Two fermions and an impurity in a one-dimensional trap

Two identical fermions A of mass 2 and an atom B of mass 1 move on a continuous line, each in a harmonic trap with ħ = ω = 1. Pairs repel by gδ(x − x′), with g(AB) = 3. E is the second level of even parity of the internal motion, without the centre of mass's ½.

Bounds are rounded outwards (lower ones down, upper ones up). Gaps come from the printed numbers.

In mass-scaled coordinates this is a plane oscillator, where a pair of reduced mass μ makes a δ line of strength γ = g√μ: 3√(2/3) = 2.4495 for AB. Each ordering fills a wedge of angle φ, with cos²φ = 1 × (2/3)/2² = 1/6 (65.905°) for AAB and cos²φ = (2/3) × (2/3)/1² = 4/9 (48.190°) for ABA. Free levels are 3, 5, 5, 7, 7, 7, 9, 9, …, and hard cores on all three pairs give 3 + 180°/65.905° in AAB, so 5 ≤ E ≤ 5.732.

In the free states with (3, 1) and (1, 3) quanta along and across AA, √π V = 2 × 2.4495 × [[0.3453, −0.0791], [−0.0791, 0.5768]] ≈ [[1.692, −0.388], [−0.388, 2.826]], with eigenvalues 1.572 and 2.946, so first order estimates 5 + 1.572/√π = 5.887, beyond even the hard-core value.

Weinstein weakens each line by letting it act on only n Hermite modes. With G their free resolvent, each negative eigenvalue of 1/γ + G(ε) is a level lifted above ε. One mode for each line lifts this level by less than 0.01.

Rayleigh–Ritz with polynomials in each wedge's polar coordinates gives upper bounds. Gaps are relative to the shift from 5, about 0.441.
n | trial functions | lower | upper | gap | time
1 | hard cores | 5.00 | 5.74 | 168% | 40 ms
2 | hard cores | 5.15 | 5.74 | 134% | 50 ms
4 | 36 | 5.4412 | 5.4424 | 0.27% | 50 ms
8 | 78 | 5.4413908 | 5.4413968 | 0.0014% | 70 ms
16 | 170 | 5.44139624 | 5.44139668 | 0.00010% | 0.13 s
So 5.44139624 ≤ E ≤ 5.44139668.

The same methods enclose the other low levels of this symmetry.
level | free | bounds (lower at n = 8) | all cores hard
lowest | 3 | [3.477978, 3.477980] | 1 + 180°/65.905° ≈ 3.731 in AAB
third | 5 | [5.957464, 5.957465] | 1 + 360°/65.905° ≈ 6.462 in AAB
fourth | 7 | [7.413278, 7.413296] | 5 + 180°/65.905° ≈ 7.731 in AAB
fifth | 7 | [7.463640, 7.463642] | 3 + 360°/65.905° ≈ 8.462 in AAB
sixth | 7 | [7.938007, 7.938008] | 1 + 360°/48.190° ≈ 8.470 in ABA

Scaling all couplings:
g(AB) | lower at n = 16 | upper
0.3 | 5.0822909 | 5.0822910
1.5 | 5.3037140 | 5.3037142
6 | 5.5585422 | 5.5585434
30 | 5.6913758 | 5.6913783